The ground-state spin of Mn₈ as a cubane with a dangling site on each vertex

All 8 sites are Mn²⁺ (s = 5/2). H = Σ J Sᵢ·Sⱼ over 10 bonds (model values, cm⁻¹):
J = 3 on 1–2, 1–3, 1–4, 2–3, 2–4, 3–4
J = 2 on 1–5, 2–6, 3–7, 4–8
Without diagonalizing, which total spin from 0 to 20 has the least energy E(S)? M is the total Sᶻ.

Bounds are rounded outwards (lower ones down, upper ones up). Differences and the percentage come from the printed bounds.

Lieb–Mattis fails on the loop 1–2–3–1, with its 3 antiferromagnetic bonds. A best collinear state turns 3, 4, 5, 6 down and frustrates 1–2, 3–4, for an energy −162.5 + 2×37.5 = −87.5 and |M| = 0.

S(A) sums the spins on the sites A, and a ⊗ b → c gives the sizes of two spins and of their sum. In a coupled state Sᵢ acts as gᵢS(A) (projection theorem), with g = 1 at first. Joining A to B adds the energy K times the product S(A)·S(B), where K = Σ J gᵢgⱼ over the bonds between them:
  Align S(1,7) to 5: g = 1/2.
  Align S(2,8) to 5: g = 1/2.
  Align S(3,5) to 5: g = 1/2.
  Align S(4,6) to 5: g = 1/2.
  S(2,8) with S(4,6), 5 ⊗ 5 → 0: product (0 − 30 − 30)/2 = −30, K = 3×(1/2)×(1/2) + 2×2×(1/2)×(1/2) = 1.75, energy −52.5.
  S(1,7) with S(3,5), 5 ⊗ 5 → 0: product (0 − 30 − 30)/2 = −30, K = 3×(1/2)×(1/2) + 2×2×(1/2)×(1/2) = 1.75, energy −52.5.
So min E ≤ −2×52.5 = −105, with S = 0. A matrix-product state certifies E(0) ≤ −108.13. Any sector with a lower bound above that is out.

Split H − 4M into solvable pieces, whose minima add up to a lower bound. M′ is a piece's own M:
  2 S₁·S₅ − 4M′ is least at 5/2 ⊗ 5/2 → 1: 2×(−7.75) − 4×1 = −19.5; likewise S₂·S₆, S₃·S₇ and S₄·S₈
  1.5 S(1,2,3,4)² is least at spin 0: 1.5×0 = 0
The pieces' fields total 4 on every site. Subtract the squares' s(s+1) terms, 52.5. The sum is −4×19.5 − 52.5 = −130.5, so at M = S, E(S) ≥ −130.5 + 4S. That reaches −108.13 at S ≈ 5.59, and excludes S ≥ 6.

A moment bound minimizes ⟨H⟩ requiring only ⟨O†O⟩ ≥ 0 for spin polynomials O of a given degree (at degree 3, scalars and vectors on connected sites), and that S² acts as S(S+1) in the moments used. Optimality adds two facts about a sector's lowest state: ⟨[H, Sᵢ·Sⱼ×Sₖ]⟩ = 0, and ⟨[O, [H, O]]⟩ ≥ 0 for O = Σ c Sᵢ·Sⱼ. Certified bounds on E(S) (costs are for S = 0), with a dash where one wasn't run:
S | multiplets | degree 1 (4 moments, <0.1 s) ≥ | degree 2 (36, <0.1 s) ≥ | + optimality (36, <0.1 s) ≥ | + degree 3 (94, 0.1 s) ≥ | trial ≤
0 | 2666 | −122.51 | −109.61 | −109.47 | −108.40 | −108.13
1 | 7700 | −122.00 | −109.11 | −108.98 | −107.97 | −106.88
2 | 11,900 | −120.99 | −108.09 | – | – | –
3 | 14,875 | −119.44 | −106.50 | – | – | –
4 | 16,429 | −117.32 | −104.28 | – | – | –
5 | 16,576 | −114.57 | −101.33 | – | – | –
The spins not listed are already excluded.

Degree 1 removes none; degree 2 removes S = 2 to 5; optimality removes none; degree 3 removes S = 1. E(0) is enclosed to 0.27 cm⁻¹ (0.25% of 108.13). So the ground state has S = 0, as the collinear state suggests. The lowest level of another spin lies between −108.09 + 108.13 = 0.04 and −106.88 + 108.4 = 1.52 cm⁻¹ higher.

Uncertified, symmetrized ⟨Sᵢ·Sⱼ⟩ at S = 0 in the last relaxation (trial state in brackets), for one bond of each symmetry class: −2.50 (−2.49) on 1–2, −7.91 (−7.92) on 1–5.